Ising model on the layered tetragonal lattice, with J₁, J₂, J₃, Y and h

The infinite layered tetragonal lattice consists of the integer points (x, y, z), with metric R² = 2x² + 2y² + 3z². Each site has a spin σ = ±1, and H = Σ J σᵢσⱼ + Σ Y σᵢσⱼσₖσₗ − Σ h σᵢ, counting each pair once, with couplings labelled by symmetry class. Y acts on every image of the square (0,0,0), (1,0,0), (0,1,0), (1,1,0) (1 per site).

class | R² | example | pairs per site
1 | 2 | (0,0,0) to (1,0,0) | 2
2 | 3 | (0,0,0) to (0,0,1) | 1
3 | 4 | (0,0,0) to (1,1,0) | 2

Bound the ground-state energy per site, E₀, for (J₁, J₂, J₃, Y, h) = (4, 1, 2, 1, 9), (6, −5, 1, 3, 9) and (8, 5, 5, 1, 1).

With spatial averages M = ⟨σ⟩, C = ⟨σᵢσⱼ⟩ and U = ⟨σᵢσⱼσₖσₗ⟩, the energy per site is E = 2J₁C₁ + J₂C₂ + 2J₃C₃ + YU − hM. An inequality that holds in every state of a small cluster can be averaged over all the cluster's symmetry images. That makes it a linear constraint on these moments in any configuration, periodic or not. Below, a, b, c, … are the values on a cluster's sites, in order, and brackets give the classes of their pairs. Each step adds a constraint that the last optimum violates, and minimizes E again. The steps were picked from a wider search, with the final certificate known.

For (4, 1, 2, 1, 9), E = −9M + 8C₁ + C₂ + 4C₃ + U. Term by term, E ≥ −23 at the moments (M, C₁, C₂, C₃, U) = (1, −1, −1, −1, −1).
On the pair a (0,0,0), b (1,0,0) [in class 1], L₁ = ⟨(1−a)(1−b)⟩ = 1 − 2M + C₁ ≥ 0. It was −2 at the last optimum; now linear programming gives E ≥ −14 at (0, −1, −1, −1, −1).
On the right triangle a (0,0,0), b (1,0,0), c (0,1,0) [ab, ac in class 1; bc in 3], ⟨(a+b+c)²⟩ = 3 + 4C₁ + 2C₃ ≥ 1, as the sum is odd, so L₂ = 1 + 2C₁ + C₃ ≥ 0. It was −2; now E ≥ −21/2 at (1/2, 0, −1, −1, −1).
On (0,0,0), (1,1,0) [in class 3], L₃ = ⟨(1−a)(1−b)⟩ = 1 − 2M + C₃ ≥ 0. It was −1; now E ≥ −9 at (1/3, −1/3, −1, −1/3, −1).
On (0,0,0), (0,0,1) [in class 2], L₄ = ⟨(1−a)(1−b)⟩ = 1 − 2M + C₂ ≥ 0. It was −2/3; now E ≥ −25/3 at (1/3, −1/3, −1/3, −1/3, −1).
On the square a (0,0,0), b (1,0,0), c (0,1,0), d (1,1,0) [ab, ac, bd, cd in 1; ad, bc in 3], ⟨(a+b+c+d−1)²⟩ = 5 − 8M + 8C₁ + 4C₃ ≥ 1, so L₅ = 1 − 2M + 2C₁ + C₃ ≥ 0. It was −2/3; now E ≥ −6 at (0, −1, −1, 1, −1).
On the square a (0,0,0), b (1,0,0), c (0,1,0), d (1,1,0) [ab, ac, bd, cd in 1; ad, bc in 3; abcd in U], ⟨(1−a)(1−b)(1−c)(1−d) + (1+a)(1+b)(1+c)(1+d)⟩ = 2 + 8C₁ + 4C₃ + 2U, so L₆ = 1 + 4C₁ + 2C₃ + U ≥ 0. It was −2; now E ≥ −11/2 at (1/2, 0, 0, 0, −1).
The certificate is E + 11/2 = (3/2)L₁ + (3/4)L₃ + L₄ + (5/4)L₅ + L₆, in which no term is negative. From above, a search of periodic cells suggests σ = −1 only at (0,0,0), with periods (1,1,1), (1,−1,1), (−1,1,1) (4-site cell). Per cell 4 of 8, 2 of 4 and 4 of 8 pairs are antiparallel, which matches the optimum, so E₀ = −11/2.
Relative to the ordering energy (a uniformly random configuration’s energy minus this one’s), 11/2, the gap went 318%, 155%, 91%, 64%, 52%, 9.1%, 0, and dropping one constraint reopens it to 18% (L₄), 15% (L₅) or 9.1% (L₆). Dropping just L₁ or L₃ costs nothing. For general couplings the multipliers are (4Y + h − 2J₂ − 4J₃)/2 on L₁, (4J₃ + 4Y + h − 4J₁ − 2J₂)/4 on L₃, J₂ on L₄, (4J₁ + 2J₂ + 4J₃ − 12Y − h)/4 on L₅ and Y on L₆. Varying h alone, the proof holds for 6 ≤ h ≤ 14. Below 6 the structure is beaten by σ = −1 only where x + y + z ≡ 0 mod 2 (2-site cell), with moments (0, −1, −1, 1, 1).

For (6, −5, 1, 3, 9), E = −9M + 12C₁ − 5C₂ + 2C₃ + 3U. With L₁ to L₆, E ≥ −57/4 at (1/4, −1/2, 1, 1, −1).
On the square a (0,0,0), b (1,0,0), c (0,1,0), d (1,1,0), add these lines, whose means follow the arrows:
  −(ad + bc) → −2C₃
  abcd → U
Over 2⁴ states the least sum is −1, so L₇ = 1 − 2C₃ + U ≥ 0. It was −2; now E ≥ −25/2 at (1/2, 0, 1, 0, −1).
The certificate is E + 25/2 = (9/2)L₁ + (15/8)L₆ + (7/8)L₇ + 5(1 − C₂) + (1/4)(1 + U). Take σ = −1 only at (0,0,0), with periods (0,0,1), (2,0,0), (0,2,0) (4-site cell). Per cell 4 of 8, 0 of 4 and 4 of 8 pairs are antiparallel, which matches the optimum, so E₀ = −25/2.
Relative to the ordering energy, 25/2, the gap went 14%, 0, and dropping one constraint reopens it to 12% (L₆) or 14% (L₇). Dropping just L₁ costs nothing. The simpler choice of σ = −1 only where x + y ≡ 0 mod 2 (2-site cell) has moments (0, −1, 1, 1, 1), so the certificate's nonzero term is 1 + U = 2, and it lies (1/4)·2 = 1/2 above the lower bound.

For (8, 5, 5, 1, 1), E = −M + 16C₁ + 5C₂ + 10C₃ + U. With L₁ to L₇, E ≥ −14 at (0, 0, −1, −1, 1).
The certificate is E + 14 = (1/2)L₃ + 4L₆ + 5(1 + C₂) + (3/2)(1 + C₃) + 3(1 − U). Take σ = −1 only where y + z ≡ 0 mod 2 (2-site cell). Per cell 2 of 4, 2 of 2 and 4 of 4 pairs are antiparallel, which matches the optimum, so E₀ = −14.
Relative to the ordering energy, 14, dropping one constraint reopens the gap to 14% (L₆). Dropping just L₃ costs nothing. As C₁ = (1/4)L₆ − (1/2)(1 + C₃) + (1/4)(1 − U), any configuration within ε of E₀ has −(1/3)ε ≤ C₁ ≤ (1/12)ε.

The searches whose results were kept took 0.8 s.